A donor in a parabolic dot and a tilted magnetic field

The dot has frequency 0.5 along an axis at sin²θ = 0.5 to z, and 1 across it, and B = 2 lies along z. In effective atomic units and without spin, H = ½(p + A)² + 0.3125x² + ½y² + 0.3125z² − 0.375xz − 1/r, with A = (−y, x, 0). Enclose E, the lowest level with even parity under inversion, in the 3D continuum.

Bounds, including intermediate ones, are rounded outwards (lower ones down, upper ones up). Gaps and percentages come from the printed numbers.

Expanded, H = H₀ − 1/r with H₀ = ½p² + 0.8125x² + y² + 0.3125z² − 0.375xz + L_z. Its normal modes have Ω⁶ − 6.25Ω⁴ + 4Ω² − 0.25 = 0, or Ω = 0.2647, 0.8027 and 2.353. So its spectrum in the sector starts at E₀ ≈ 1.710.

By the diamagnetic inequality, 0.29(p + A)² − 1/r ≥ −0.5/0.58. The rest of H is at least 0.951, so E ≥ 0.088. Giving 0.14p² to the attraction puts its level n = 1 at −0.5/0.28. Then H₀ − 0.14p² has Ω⁶ − 5.06Ω⁴ + 2.076Ω² − 0.001584 = 0, or Ω = 0.02765, 0.6705 and 2.147, so it's at least 1.422. Together, E ≥ −0.364. From above, the trial function e^(−λr) with nℓ, m = 1s, 0 has ⟨H⟩ = 0.5λ² − λ + 2.125/λ², and λ = 1.8 gives E ≤ 0.476.

To prove E ≥ ε, show that H − ε has no negative eigenvalue. For a share t of the kinetic energy, write H − ε = [t(p² + λ²)/2 − 1/r] + W. The bracket is diagonal in the Sturmians, which are Coulomb functions with the common exponent λ and ⟨1/r⟩ = 1. Its entries are tλn − 1, with n = radial nodes + ℓ + 1, so only the first few are negative. If W ≥ 0, then W ≥ WP(PWP)⁻¹PW for any projector P (Aronszajn), and with P on a few Sturmians that leaves a finite matrix. For one function φ, with w = ⟨s, Wφ⟩ on each Sturmian s, the determinant changes sign, so that one negative eigenvalue is lifted, if ⟨φ, Wφ⟩ + Σw²/(tλn − 1) < 0. Sturmians left out of a table have w = 0.

Take t = 0.262, λ = 3 and ε = 0.262. Then H₀ − 0.131p² has Ω⁶ − 5.1365Ω⁴ + 2.174712Ω² − 0.007289226 = 0, or Ω = 0.058127, 0.67959 and 2.1613, so it's at least 1.4495. That is at least ε + tλ²/2 = 1.441, so W ≥ 0. For the single Sturmian φ with nℓ, m = 1s, 0, which L_z annihilates,
  Wφ = [2.214/r − 4.762 + 0.8125x² + y² + 0.3125z² − 0.375xz]φ.
The table has each operator's element between s and φ at λ = 1. By scaling, w is their sum with the weights −4.762/3 ≈ −1.5873, 0.8125/3³ ≈ 0.030093, 1/3³ ≈ 0.037037, 0.3125/3³ ≈ 0.011574 and −0.375/3³ ≈ −0.013889, plus 2.214 for s = φ.
s (nℓ, m) | overlap | x² | y² | z² | xz | w | tλn − 1 | w²/(tλn − 1)
1s, 0 | 1 | 1 | 1 | 1 | 0 | 0.7054 | −0.214 | −2.325
2s, 0 | −√2/2 | −3√2/2 | −3√2/2 | −3√2/2 | 0 | 0.9554 | 0.572 | 1.596
3s, 0 | 0 | √3 | √3 | √3 | 0 | 0.1363 | 1.358 | 0.01368
3d, 2 | 0 | 3/2 | −3/2 | 0 | 0 | −0.01042 | 1.358 | 8.0e-5
3d, 1 | 0 | 0 | 0 | 0 | −3/2 | 0.02083 | 1.358 | 3.2e-4
3d, 0 | 0 | −√6/2 | −√6/2 | √6 | 0 | −0.05387 | 1.358 | 0.0021
3d, −1 | 0 | 0 | 0 | 0 | 3/2 | −0.02083 | 1.358 | 3.2e-4
3d, −2 | 0 | 3/2 | −3/2 | 0 | 0 | −0.01042 | 1.358 | 8.0e-5
4s, 0 | 0 | −1/2 | −1/2 | −1/2 | 0 | −0.03935 | 2.144 | 7.2e-4
4d, 2 | 0 | −√6/4 | √6/4 | 0 | 0 | 0.004252 | 2.144 | 8.4e-6
4d, 1 | 0 | 0 | 0 | 0 | √6/4 | −0.008505 | 2.144 | 3.4e-5
4d, 0 | 0 | 1/2 | 1/2 | −1 | 0 | 0.02199 | 2.144 | 2.3e-4
4d, −1 | 0 | 0 | 0 | 0 | −√6/4 | 0.008505 | 2.144 | 3.4e-5
4d, −2 | 0 | −√6/4 | √6/4 | 0 | 0 | 0.004252 | 2.144 | 8.4e-6
The last column and ⟨φ, Wφ⟩ = 0.7054 add up to −0.0060 < 0. That lifts the bracket's only negative entry, so E ≥ 0.262.

A mixture φ = Σ c·s does better, at t = 0.25, λ = 3 and ε = 0.32. Then H₀ − 0.125p² has Ω⁶ − 5.1875Ω⁴ + (287/128)Ω² − 3/256 = 0, or Ω = 0.072741, 0.68557 and 2.1708, so it's at least 1.4645. That covers ε + tλ²/2 = 1.445. With ⟨X⟩ for ⟨s, Xφ⟩ at λ = 3,
  w = ⟨s, Wφ⟩ = 2.25·n·c − 4.82⟨1⟩ + 0.8125⟨x²⟩ + ⟨y²⟩ + 0.3125⟨z²⟩ − 0.375⟨xz⟩, as L_z annihilates φ.
s (nℓ, m) | c | ⟨1⟩ | ⟨x²⟩ | ⟨y²⟩ | ⟨z²⟩ | ⟨xz⟩ | w | tλn − 1 | w²/(tλn − 1)
1s, 0 | 6 | 2.4714 | 0.37936 | 0.37936 | 0.37936 | 0 | 2.394 | −0.25 | −22.92
2s, 0 | −2 | −2.7475 | −0.98992 | −0.98992 | −0.98992 | 0 | 2.139 | 0.5 | 9.151
3s, 0 | 0 | 0.8165 | 1.111 | 1.111 | 1.111 | 0 | −1.575 | 1.25 | 1.985
3d, 2 | 0 | 0 | 0.7262 | −0.7262 | 0 | 0 | −0.1362 | 1.25 | 0.015
3d, 1 | 0 | 0 | 0 | 0 | 0 | −0.7262 | 0.2723 | 1.25 | 0.059
3d, 0 | 0 | 0 | −0.5929 | −0.5929 | 1.186 | 0 | −0.7040 | 1.25 | 0.3965
3d, −1 | 0 | 0 | 0 | 0 | 0 | 0.7262 | −0.2723 | 1.25 | 0.059
3d, −2 | 0 | 0 | 0.7262 | −0.7262 | 0 | 0 | −0.1362 | 1.25 | 0.015
4s, 0 | 0 | 0 | −0.5825 | −0.5825 | −0.5825 | 0 | −1.238 | 2 | 0.7663
4d, 2 | 0 | 0 | −0.5210 | 0.5210 | 0 | 0 | 0.09769 | 2 | 0.0048
4d, 1 | 0 | 0 | 0 | 0 | 0 | 0.5210 | −0.1954 | 2 | 0.019
4d, 0 | 0 | 0 | 0.4254 | 0.4254 | −0.8508 | 0 | 0.5052 | 2 | 0.1276
4d, −1 | 0 | 0 | 0 | 0 | 0 | −0.5210 | 0.1954 | 2 | 0.019
4d, −2 | 0 | 0 | −0.5210 | 0.5210 | 0 | 0 | 0.09769 | 2 | 0.0048
5s, 0 | 0 | 0 | 0.1171 | 0.1171 | 0.1171 | 0 | 0.2488 | 2.75 | 0.023
5d, 2 | 0 | 0 | 0.1200 | −0.1200 | 0 | 0 | −0.02250 | 2.75 | 1.8e-4
5d, 1 | 0 | 0 | 0 | 0 | 0 | −0.1200 | 0.04500 | 2.75 | 7.4e-4
5d, 0 | 0 | 0 | −0.09799 | −0.09799 | 0.1960 | 0 | −0.1164 | 2.75 | 0.0049
5d, −1 | 0 | 0 | 0 | 0 | 0 | 0.1200 | −0.04500 | 2.75 | 7.4e-4
5d, −2 | 0 | 0 | 0.1200 | −0.1200 | 0 | 0 | −0.02250 | 2.75 | 1.8e-4
Here Σ cw = 10.09 and the last column sums to −10.27. Their total is negative, so E ≥ 0.32.

Now P takes all Sturmians with n ≤ N. The upper bound is Rayleigh–Ritz's in the same shells, with its own λ, and both are checked in interval arithmetic.
N | functions | λ | t | lower | upper | gap/binding | seconds, given λ
1 | 1 | 2.9 | 0.275 | 0.274 | 0.48 | 0.15 | 0.02
2 | 2 | 3 | 0.251 | 0.330 | 0.384 | 0.040 | 0.02
3 | 8 | 4 | 0.154 | 0.3345 | 0.3527 | 0.013 | 0.02
5 | 29 | 4 | 0.1532 | 0.3415 | 0.34385 | 0.0017 | 0.05
7 | 72 | 4 | 0.1531 | 0.34299 | 0.343152 | 1.2e-4 | 0.1
10 | 190 | 4 | 0.1531 | 0.3430950 | 0.34309685 | 1.4e-6 | 0.3
14 | 504 | 5 | 0.1 | 0.343096398 | 0.343096414 | 1.2e-8 | 0.9
With E₀ ≈ 1.7101185971, the binding energy obeys 1.367022183 ≤ E₀ − E ≤ 1.367022200, and relative gaps use its lower end. The earlier lower bounds fall short of the best upper one by 19% (diamagnetic inequality), 52% (shared kinetic energy), 5.9% (one-function projection) and 1.7% (mixture).

Perturbation theory from −1/2 adds 2.125 at first order, and −12427/768 (ℓ = 0) and −155/96 (ℓ = 2) at second order. Its total, −16.2, is below the best lower bound by 1210% of the binding energy.

Keeping only the lowest angular momenta, at N = 7 and the same λ, with t searched afresh:
max ℓ | its weight in ψ at N = 14 (uncertified) | lower | upper
0 | 0.9900 | 0.3385 | 0.366
2 | 0.0098 | 0.34277 | 0.34383
4 | 1.9e-4 | 0.34298 | 0.343172

The best Ritz function's moments (uncertified), with the first trial's in brackets, are ⟨1/r⟩ ≈ 1.62 (1.80), ⟨x²⟩ ≈ 0.283 (0.309), ⟨y²⟩ ≈ 0.250 (0.309), ⟨z²⟩ ≈ 0.355 (0.309), ⟨xz⟩ ≈ 0.0352 (0) and ⟨L_z⟩ ≈ −0.00400 (0).

Other levels, bounded the same way:
sector | level | lower | upper | level − E ≥ | ≤
odd ℓ | 1 | 1.1631 | 1.1633 | 0.8200 | 0.8203

Varying a factor on the confining frequencies:
factor | E₀ | binding at least | at most
0.3 | 1.151 | 1.1328 | 1.1330
0.7 | 1.441 | 1.2679 | 1.2680
1 | 1.710 | 1.3670 | 1.3671
1.4 | 2.112 | 1.4966 | 1.4968